Binary alloy on the spinel cation lattice, with V₁, V₂, V₄, ε_A and ε_B

The infinite spinel cation lattice has sites (1,1,−3), (3,−1,−1) of type A and (0,0,0), (2,2,0), (2,0,2), (0,2,2) of type B, repeated with periods (4,4,0), (4,0,4) and (0,4,4), with metric R² = x² + y² + z². Each site has an occupation n = 0 or 1, and H = Σ V nᵢnⱼ, counting each pair once, with couplings labelled by symmetry class. A solute atom also costs ε_A on type A and ε_B on type B. A solute atom has n = 1, and a host atom n = 0.

class | R² | example | pairs per site
1 | 8 | (0,0,0) to (2,2,0), B–B | 2
2 | 11 | (−3,1,1) to (0,0,0), A–B | 4
4 | 24 | (0,0,0) to (4,−2,2), B–B | 4

Bound the least energy per site E₀ at each concentration θ from 0 to 1, for (V₁, V₂, V₄, ε_A, ε_B) = (12, 7, −10, 0, 4), (5, 4, 1, 0, 1), (6, 2, 1, 2, 0), (8, 2, 1, 6, 0), (20, −5, 3, 15, 0) and (20, 2, −7, 14, 0).

With spatial averages θ = ⟨n⟩ and P = ⟨nᵢnⱼ⟩, the energy per site is E = 2V₁P₁ + 4V₂P₂ + 4V₄P₄ + (1/3)ε_A θ_A + (2/3)ε_B θ_B. An inequality that holds in every state of a small cluster can be averaged over all the cluster's symmetry images. That makes it a linear constraint on these moments in any configuration, periodic or not. Below, a, b, c, … are the values on a cluster's sites, in order, and brackets give the classes of their pairs. Coexisting domains of two structures attain the chord between their points (θ, E). Kanamori's method proves a chord to be E₀ by writing E minus the chord as a sum of nonnegative terms. Overall θ = (θ_A + 2θ_B)/3.

For (12, 7, −10, 0, 4), E = (8/3)θ_B + 24P₁ + 28P₂ − 40P₄. A search of periodic cells suggests these structures, with moments (θ_A, θ_B, P₁, P₂, P₄):
I: the pure host; (0, 0, 0, 0, 0); θ = 0, E = 0
II: solute atoms only at (2,4,−2), (0,0,0), (4,−2,2), (−2,2,4), with periods (8,0,0), (0,8,0), (0,0,8) (24-site cell, space group P4₁32); (0, 1/4, 0, 0, 1/8); θ = 1/6, E = −13/3
III: solute atoms only where 2x + y ≡ 0, 6 mod 8 (12-site cell, space group P4₁22); (0, 1/2, 1/6, 0, 1/3); θ = 1/3, E = −8
IV: solute atoms only at (−2,0,−2), (4,2,−2), (2,4,−2), (−2,−2,0), (0,0,0), (4,4,0), (4,−2,2), (2,0,2), (0,2,2), (2,−2,4), (−2,2,4), (0,4,4), with periods (8,0,0), (0,8,0), (0,0,8) (24-site cell, space group P4₁32); (0, 3/4, 1/2, 0, 5/8); θ = 1/2, E = −11
V: host atoms on type A and solute atoms on type B; (0, 1, 1, 0, 1); θ = 2/3, E = −40/3
VI: the pure solute; (1, 1, 1, 1, 1); θ = 1, E = 44/3

On the triangle a (0,0,0), b (2,2,0), c (4,−2,2) [types BBB; ab in class 1; ac, bc in 4], the integer N = a+b−c has ⟨N⟩ = θ_B and ⟨N²⟩ = 3θ_B + 2P₁ − 4P₄, so N(N−1) ≥ 0 gives L₁ = θ_B + P₁ − 2P₄ ≥ 0.
Chord I–II is exact, as E + 26θ = 20L₁ + (26/3)θ_A + 4P₁ + 28P₂ ≥ 0.
On the regular tetrahedron a (0,0,0), b (2,2,0), c (2,0,2), d (0,2,2) [types BBBB; all pairs in class 1], N = a+b+c+d has ⟨N⟩ = 4θ_B and ⟨N²⟩ = 4θ_B + 12P₁, so (N−1)(N−2) ≥ 0 gives L₂ = 1 − 4θ_B + 6P₁ ≥ 0.
Chord II–III is exact, as E − (−22θ − 2/3) = 20L₁ + (2/3)L₂ + (22/3)θ_A + 28P₂ ≥ 0.
On the sites of L₂, N = a+b+c+d has ⟨N⟩ = 4θ_B and ⟨N²⟩ = 4θ_B + 12P₁, so (N−2)(N−3) ≥ 0 gives L₃ = 3 − 8θ_B + 6P₁ ≥ 0.
Chord III–IV is exact, as E − (−18θ − 2) = 20L₁ + (2/3)L₃ + 6θ_A + 28P₂ ≥ 0.
On (0,0,0), (2,2,0) [types BB; in class 1], L₄ = ⟨(1−a)(1−b)⟩ = 1 − 2θ_B + P₁ ≥ 0.
Chord IV–V is exact, as E − (−14θ − 4) = 20L₁ + 4L₄ + (14/3)θ_A + 28P₂ ≥ 0.
On (0,0,0), (−3,1,1) [types BA; in class 2], L₅ = ⟨(1−a)(1−b)⟩ = 1 − θ_A − θ_B + P₂ ≥ 0.
Chord V–VI is exact, as E − (84θ − 208/3) = (68/9)L₁ + (148/9)L₄ + 28L₅ + (224/9)(1 − P₄) ≥ 0.

The formation energies E − (44/3)θ are −61/9 (II), −116/9 (III), −55/3 (IV) and −208/9 (V). A linear program at fixed θ also bounds E₀, starting from the range that the one-site moments leave each term alone (Fréchet's inequalities). The table gives its bound at the θ of II, III, IV and V as larger clusters are admitted, and the worst gap there, relative to the 184/9 by which V beats a random arrangement with the same θ, which has E = 64/9.

θ | 1/6 | 1/3 | 1/2 | 2/3 | gap
each term alone (Fréchet) | −28/3 | −56/3 | −56/3 | −40/3 | 52%
plus L on ≤ 3 sites | −13/3 | −26/3 | −11 | −40/3 | 3.3%
plus L on ≤ 4 sites | −13/3 | −8 | −11 | −40/3 | 0

For (5, 4, 1, 0, 1), E = (2/3)θ_B + 10P₁ + 16P₂ + 4P₄. The candidates are:
I: θ = 0, E = 0
VII: solute atoms on type A and host atoms on type B; (1, 0, 0, 0, 0); θ = 1/3, E = 0
VIII: solute atoms only where x − y + z ≡ 3, 4, 5 mod 8 (6-site cell, space group R-3m); (1, 1/4, 0, 1/4, 0); θ = 1/2, E = 25/6
IX: host atoms only where y ≡ 0 mod 4 (6-site cell, space group Imma); (1, 1/2, 1/6, 1/2, 1/6); θ = 2/3, E = 32/3
X: host atoms only where x − y + z ≡ 4 mod 8 (6-site cell, space group R-3m); (1, 3/4, 1/2, 3/4, 1/2); θ = 5/6, E = 39/2
VI: θ = 1, E = 92/3

Chord I–VII is exact, as E = (2/3)θ_B + 10P₁ + 16P₂ + 4P₄ ≥ 0.
On (0,0,0), (−3,1,1), (0,2,2) [types BAB; ac in 1; ab, bc in 2], (a+b+c−1)(a+b+c−2) ≥ 0 gives L₆ = 1 − θ_A − 2θ_B + P₁ + 2P₂ ≥ 0.
Chord VII–VIII is exact, as E − (25θ − 25/3) = (2/3)L₅ + (23/3)L₆ + (7/3)P₁ + 4P₄ ≥ 0.
On a (0,−2,−2), b (3,−1,−1), c (0,0,0), d (2,2,0), e (2,0,2) [types BABBB; ac, cd, ce, de in 1; ab, bc, bd, be in 2; ad, ae in 4], N = a+b+c+d+e has ⟨N⟩ = θ_A + 4θ_B and ⟨N²⟩ = θ_A + 4θ_B + 8P₁ + 8P₂ + 4P₄, so (N−2)(N−3) ≥ 0 gives L₇ = 3 − 2θ_A − 8θ_B + 4P₁ + 4P₂ + 2P₄ ≥ 0.
Chord VIII–IX is exact, as E − (39θ − 46/3) = (1/3)L₂ + 8L₅ + 2L₇ + (1 − θ_A) ≥ 0.
On the tetrahedron a (−2,−2,0), b (0,0,0), c (2,0,2), d (0,2,2) [types BBBB; ab, bc, bd, cd in 1; ac, ad in 4], N = a+b+c+d has ⟨N⟩ = 4θ_B and ⟨N²⟩ = 4θ_B + 8P₁ + 4P₄, so (N−2)(N−3) ≥ 0 gives L₈ = 3 − 8θ_B + 4P₁ + 2P₄ ≥ 0.
Chord IX–X is exact, as E − (53θ − 74/3) = (1/3)L₃ + 16L₅ + 2L₈ + (5/3)(1 − θ_A) ≥ 0.
On (0,0,0), (4,−2,2) [types BB; in class 4], L₉ = ⟨(1−a)(1−b)⟩ = 1 − 2θ_B + P₄ ≥ 0.
Chord X–VI is exact, as E − (67θ − 109/3) = 10L₄ + 16L₅ + 4L₉ + (19/3)(1 − θ_A) ≥ 0.
The formation energies E − (92/3)θ are −92/9 (VII), −67/6 (VIII), −88/9 (IX) and −109/18 (X).

For (6, 2, 1, 2, 0), E = (2/3)θ_A + 12P₁ + 8P₂ + 4P₄. The candidates are:
I: θ = 0, E = 0
XI: solute atoms only where x − y − z ≡ 4 mod 8 (6-site cell, space group R-3m); (0, 1/4, 0, 0, 0); θ = 1/6, E = 0
VII: θ = 1/3, E = 2/3
VIII: θ = 1/2, E = 8/3
IX: θ = 2/3, E = 22/3
X: θ = 5/6, E = 44/3
VI: θ = 1, E = 74/3

Chord I–XI is exact, as E = (2/3)θ_A + 12P₁ + 8P₂ + 4P₄ ≥ 0.
On the sites of L₇, N = a+b+c+d+e has ⟨N⟩ = θ_A + 4θ_B and ⟨N²⟩ = θ_A + 4θ_B + 8P₁ + 8P₂ + 4P₄, so (N−1)(N−2) ≥ 0 gives L₁₀ = 1 − θ_A − 4θ_B + 4P₁ + 4P₂ + 2P₄ ≥ 0.
Chord XI–VII is exact, as E − (4θ − 2/3) = (2/3)L₁₀ + (28/3)P₁ + (16/3)P₂ + (8/3)P₄ ≥ 0.
Chord VII–VIII is exact, as E − (12θ − 10/3) = (16/9)L₅ + (14/9)L₁₀ + (52/9)P₁ + (8/9)P₄ ≥ 0.
Chord VIII–IX is exact, as E − (28θ − 34/3) = (2/3)L₂ + 2L₇ + (14/3)(1 − θ_A) ≥ 0.
Chord IX–X is exact, as E − (44θ − 22) = (2/3)L₃ + 8L₅ + 2L₈ + 6(1 − θ_A) ≥ 0.
Chord X–VI is exact, as E − (60θ − 106/3) = 12L₄ + 8L₅ + 4L₉ + (34/3)(1 − θ_A) ≥ 0.
The formation energies E − (74/3)θ are −37/9 (XI), −68/9 (VII), −29/3 (VIII), −82/9 (IX) and −53/9 (X).

For (8, 2, 1, 6, 0), E = 2θ_A + 16P₁ + 8P₂ + 4P₄. The candidates are:
I: θ = 0, E = 0
XI: θ = 1/6, E = 0
VIII: θ = 1/2, E = 4
IX: θ = 2/3, E = 28/3
X: θ = 5/6, E = 18
VI: θ = 1, E = 30

Chord I–XI is exact, as E = 2θ_A + 16P₁ + 8P₂ + 4P₄ ≥ 0.
Chord XI–VIII is exact, as E − (12θ − 2) = 2L₁₀ + 8P₁ ≥ 0.
Chord VIII–IX is exact, as E − (32θ − 12) = (4/3)L₂ + 2L₇ + (14/3)(1 − θ_A) ≥ 0.
Chord IX–X is exact, as E − (52θ − 76/3) = (4/3)L₃ + 8L₅ + 2L₈ + (22/3)(1 − θ_A) ≥ 0.
Chord X–VI is exact, as E − (72θ − 42) = 16L₄ + 8L₅ + 4L₉ + 14(1 − θ_A) ≥ 0.
The formation energies E − 30θ are −5 (XI), −11 (VIII), −32/3 (IX) and −7 (X).

For (20, −5, 3, 15, 0), E = 5θ_A + 40P₁ − 20P₂ + 12P₄. The candidates are:
I: θ = 0, E = 0
VIII: θ = 1/2, E = 0
IX: θ = 2/3, E = 11/3
X: θ = 5/6, E = 16
VI: θ = 1, E = 37

On the sites of L₇, N = a−b+c+d+e has ⟨N⟩ = −θ_A + 4θ_B and ⟨N²⟩ = θ_A + 4θ_B + 8P₁ − 8P₂ + 4P₄, so N(N−1) ≥ 0 gives L₁₁ = θ_A + 4P₁ − 4P₂ + 2P₄ ≥ 0.
Chord I–VIII is exact, as E = 5L₁₁ + 20P₁ + 2P₄ ≥ 0.
Chord VIII–IX is exact, as E − (22θ − 11) = (8/3)L₂ + (1/2)L₇ + (11/2)L₁₁ + (41/6)(1 − θ_A) ≥ 0.
On the sites of L₅, L₁₂ = ⟨a(1−b)⟩ = θ_B − P₂ ≥ 0.
Chord IX–X is exact, as E − (74θ − 137/3) = (8/3)L₃ + 6L₈ + 20L₁₂ + (59/3)(1 − θ_A) ≥ 0.
Chord X–VI is exact, as E − (126θ − 89) = 40L₄ + 12L₉ + 20L₁₂ + 37(1 − θ_A) ≥ 0.
The formation energies E − 37θ are −37/2 (VIII), −21 (IX) and −89/6 (X).

For (20, 2, −7, 14, 0), E = (14/3)θ_A + 40P₁ + 8P₂ − 28P₄. The candidates are:
I: θ = 0, E = 0
II: θ = 1/6, E = −7/2
III: θ = 1/3, E = −8/3
XII: solute atoms only at (1,1,−3), (−2,0,−2), (−2,−2,0), (1,5,1), (2,0,2), (0,2,2), (4,0,4), (−2,2,4), (0,−2,6), (0,0,8), with periods (8,0,0), (0,8,0), (4,4,8) (24-site cell, space group I-42d); (1/4, 1/2, 1/6, 1/12, 1/3); θ = 5/12, E = −5/6
XIII: host atoms only at (1,1,−3), (−2,0,−2), (−2,−2,0), (1,5,1), (2,0,2), (0,2,2), (4,0,4), (−2,2,4), (0,−2,6), (0,0,8), with periods (8,0,0), (0,8,0), (4,4,8) (24-site cell, space group I-42d); (3/4, 1/2, 1/6, 1/3, 1/3); θ = 7/12, E = 7/2
XIV: host atoms only where 2x + y ≡ 0, 2 mod 8 (12-site cell, space group P4₃22); (1, 1/2, 1/6, 1/2, 1/3); θ = 2/3, E = 6
XV: host atoms only at (2,4,−2), (0,0,0), (4,−2,2), (−2,2,4), with periods (8,0,0), (0,8,0), (0,0,8) (24-site cell, space group P4₁32); (1, 3/4, 1/2, 3/4, 5/8); θ = 5/6, E = 79/6
VI: θ = 1, E = 74/3

Chord I–II is exact, as E + 21θ = 14L₁ + (35/3)θ_A + 26P₁ + 8P₂ ≥ 0.
Chord II–III is exact, as E − (5θ − 13/3) = 14L₁ + (13/3)L₂ + 3θ_A + 8P₂ ≥ 0.
On the tetrahedron a (3,−1,−1), b (0,0,0), c (2,2,0), d (2,0,2) [types ABBB; bc, bd, cd in 1; ab, ac, ad in 2], N = a+b+c+d has ⟨N⟩ = θ_A + 3θ_B and ⟨N²⟩ = θ_A + 3θ_B + 6P₁ + 6P₂, so (N−1)(N−2) ≥ 0 gives L₁₃ = 1 − θ_A − 3θ_B + 3P₁ + 3P₂ ≥ 0.
Chord III–XII is exact, as E − (22θ − 10) = 14L₁ + (5/6)L₂ + (13/6)L₃ + (8/3)L₁₃ ≥ 0.
On a cluster of 17 sites, optimized weights (not listed), checked on all 2¹⁷ states, give L₁₄ = 15 − 10θ_A − 30θ_B + 32P₁ + 20P₂ − 12P₄ ≥ 0.
Chord XII–XIII is not proved: E − (26θ − 178/15) = (58/5)L₁ + (29/30)L₂ + (49/30)L₃ + (2/5)L₁₄ ≥ 0 falls 1/5 short.
On the sites of L₁₃, N = a+b+c+d has ⟨N⟩ = θ_A + 3θ_B and ⟨N²⟩ = θ_A + 3θ_B + 6P₁ + 6P₂, so (N−2)(N−3) ≥ 0 gives L₁₅ = 3 − 2θ_A − 6θ_B + 3P₁ + 3P₂ ≥ 0.
Chord XIII–XIV is exact, as E − (30θ − 14) = 14L₁ + (3/2)L₂ + (3/2)L₃ + (8/3)L₁₅ ≥ 0.
Chord XIV–XV is exact, as E − (43θ − 68/3) = 14L₁ + (13/3)L₃ + 8L₅ + (5/3)(1 − θ_A) ≥ 0.
Chord XV–VI is exact, as E − (69θ − 133/3) = 14L₁ + 26L₄ + 8L₅ + (31/3)(1 − θ_A) ≥ 0.
The formation energies E − (74/3)θ are −137/18 (II), −98/9 (III), −100/9 (XII), −98/9 (XIII), −94/9 (XIV) and −133/18 (XV). At θ = 1/3 the linear program's bound, with Fréchet's inequalities always kept, drops from −8/3 to −1262/183 without L₁ and −37/12 without L₂. No other single L matters there.

The searches whose results were kept took 2 s.